Certified correlations of the spin-½ Heisenberg J₁–J₄ chain

Each site n ∈ ℤ has a spin Sₙ of length ½ (ħ = 1), and

H = Σₙ [Sₙ·Sₙ₊₁ + Sₙ·Sₙ₊₄].

Bound the mean of O = Sₙ·Sₙ₊₃, averaged over n, in every ground state, and then other correlations.

Bounds are rounded outwards (lower ones down, upper ones up). Widths come from the printed bounds.

The spectrum of O runs from −0.75 to 0.25. A matrix-product state of bond dimension χ = 48 has energy at most U = −0.6159 per site. A ground state of H is a trial state for H + tΣₙO, so if that operator's energy is at least L(t), then t⟨O⟩ ≥ L(t) − U.

For t = 1, that operator is the sum of the translates of

K = 0.5 S₁·S₂ + 0.5 S₄·S₅ + S₁·S₅ + 0.5 S₁·S₄ + 0.5 S₂·S₅.

The cluster also holds S₃, which this operator leaves free but the sectors count. The sectors of K begin at −0.75 for total spin ½, −0.75 for 3/2 and 0.75 for 5/2. So ⟨O⟩ ≥ (−0.75 + 0.6159)/1 ≥ −0.135.

Averaged over translations, any state's density matrix on S₁…S₉ has equal marginals on its first and last eight spins. Minimizing the energy over all such matrices, at round values of t picked with hindsight from the optimization below, gives:

t | L(t) | ⟨O⟩
−5 | −1.723 | ≤ 0.222
−2 | −1.045 | ≤ 0.215
−1 | −0.842 | ≤ 0.227
0.5 | −0.616 | ≥ −0.001
1 | −0.588 | ≥ 0.027
2 | −1.020 | ≥ −0.203

With t optimized for each side, and shown rounded, the interval closes as follows. Each row rests on separate certificates, which are not printed. Widths are fractions of the operator's spectral range.

cluster | L(0) | best t (lower, upper) | ⟨O⟩ | width | time
S₁…S₅ | −0.876 | 1.0, −16 | −0.135 to 0.247 | 38% | 0.04 s
S₁…S₆ | −0.852 | 1.0, −13.1 | −0.135 to 0.246 | 38% | 0.05 s
S₁…S₇ | −0.852 | 1.12, −6.5 | −0.123 to 0.235 | 36% | 0.07 s
S₁…S₈ | −0.852 | 1.28, −5.3 | −0.118 to 0.231 | 35% | 0.1 s
S₁…S₉ | −0.673 | 0.90, −2.22 | 0.032 to 0.214 | 18% | 0.4 s

Without any U, S₁…S₉ allows −0.501 to 0.25; with U = −0.24999 (χ = 1), −0.326 to 0.25; with U = −0.426 (χ = 2), −0.160 to 0.25; with U = −0.496 (χ = 4), −0.092 to 0.244; with U = −0.561 (χ = 8), −0.026 to 0.232.

The same method bounds other means. The last two columns, from the density matrix that gives L(0) and from the trial state, are uncertified.

operator | spectral range | proved on S₁…S₉ | width | at L(0) | trial state
Sₙ·Sₙ₊₁ | 1 | −0.370 to −0.135 | 24% | −0.272 | −0.270
Sₙ·Sₙ₊₄ | 1 | −0.481 to −0.246 | 24% | −0.400 | −0.346
Sₙ·Sₙ₊₂ | 1 | −0.070 to 0.095 | 17% | 0.024 | 0.020
Sₙ·Sₙ₊₃ | 1 | 0.032 to 0.214 | 18% | 0.139 | 0.129
Sₙ·Sₙ₊₅ | 1 | 0.036 to 0.25 | 21% | 0.212 | 0.160
Sₙ·Sₙ₊₆ | 1 | −0.384 to 0.137 | 52% | −0.101 | −0.044
Sₙ·Sₙ₊₇ | 1 | −0.394 to 0.139 | 53% | −0.118 | −0.075

The signs of ⟨Sₙ·Sₙ₊₂⟩, ⟨Sₙ·Sₙ₊₆⟩ and ⟨Sₙ·Sₙ₊₇⟩ stay open.